Two electrons in a quartic double well, in one dimension

Two electrons (ħ = m = 1) move in the continuum on the whole line, in the potential v(x) = 0.05x⁴ − 0.3x². They have the softened Coulomb repulsion w(r) = 1/√(r² + 0.0625). E is the lowest singlet, and E′ the lowest triplet.

Bounds, including those on v, orbital energies and Onsager's cost, are rounded outwards (lower ones down, upper ones up). Gaps come from the printed numbers.

Cutting the line at ±5 with Neumann conditions can only lower E, and v ≥ 23.750 outside. With one or two electrons out there, their repulsion dropped and the rest bounded as below, the energy is at least −0.096 + 23.750 = 23.654 or 2 × 23.750 = 47.500. So a lower bound for |x| < 5 holds on the whole line, up to 23.654.

Inside the cuts, orbitals 1 to 3 have energies of at least −0.096, 0.159, 0.848. Dropping w gives E ≥ −2 × 0.096 = −0.192.

Onsager: w is positive definite, so the two electrons with countercharges 0.4 and 0.4 at −1.5 and 1.5 have energy ≥ 0, self-terms included. In place of their repulsion, v gains 0.4w(|x + 1.5|) + 0.4w(|x − 1.5|), at a cost of ½(2 + 0.4² + 0.4²)w(0) + 0.16w(3) ≤ 4.694. The new levels inside the cuts give E ≥ 2 × 0.750 − 4.694 = −3.194, worse than dropping w.

A preliminary trial state gives E ≤ 0.45. Bazley's inequality w ≥ P[P(w + c)⁻¹P]⁻¹P − c holds for any projection P and shift c > 0. If P keeps the orbital products with energy under the cutoff 0.45 + c, all others stay at or above 0.45, and a finite matrix gives the bound. For the orbitals (1,1) alone, ⟨w⟩ ≈ 1.154 would become 1/0.9656 − 0.3 ≈ 0.736 at c = 0.3. The cutoff 0.75 keeps (1,1), (1,2) and (2,2), where 1/(w + 0.3) ≈ [[0.966, 0, −0.371], [0, 0.703, 0], [−0.371, 0, 1.101]]. From unrounded entries and orbital energies, H becomes [[0.699, 0, 0.401], [0, 1.186, 0], [0.401, 0, 1.062]], which gives 0.440. The best trial state's main configurations in the first eight orbitals have these uncertified weights.
orbitals | energy | in that matrix's lowest state | in the best trial state
(1,1) | −2 × 0.096 = −0.192 | 0.7062 | 0.6321
(2,2) | 2 × 0.159 = 0.318 | 0.2938 | 0.3051
(1,3) | −0.096 + 0.848 = 0.752 | left out | 0.0611
(3,3) | 2 × 0.848 = 1.696 | left out | 0.0012
all others | – | under 0.0005 | 0.0005

Rayleigh–Ritz with walls at ±5 gives upper bounds, and gaps are relative to w's effect, 0.639.
c | cutoff | Neumann states | lower | upper | gap | time
0.3 | 0.75 | 3 | 0.44 | 0.58 | 22% | 40 ms
2 | 2.45 | 9 | 0.4457 | 0.4485 | 0.44% | 40 ms
7 | 7.45 | 32 | 0.44684 | 0.44730 | 0.072% | 40 ms
15 | 15.45 | 80 | 0.44700 | 0.44713 | 0.020% | 50 ms
30 | 30.45 | 196 | 0.447042 | 0.447068 | 0.0041% | 90 ms
So 0.447042 ≤ E ≤ 0.447068. The trial state has ⟨w⟩ ≈ 0.421 and largest natural occupations 1.379, 0.610, 0.010, under 0.001.

The same method encloses the other state.
state | bound without w (inside the cuts) | main orbitals and weight | lower | upper | minus E
lowest triplet | 0.063 | (1,2), 97% | 0.4693526 | 0.4693599 | [0.0222846, 0.0223179]

Other repulsions give:
w | E | E′ − E
0.1/√(r² + 0.0625) | [−0.08423, −0.08421] | [0.19172, 0.19175]
0.25/√(r² + 0.0625) | [0.04582, 0.04586] | [0.12553, 0.12559]
0.5/√(r² + 0.0625) | [0.20878, 0.20883] | [0.06549, 0.06556]
1.5/√(r² + 0.0625) | [0.64409, 0.64411] | [0.00915, 0.00918]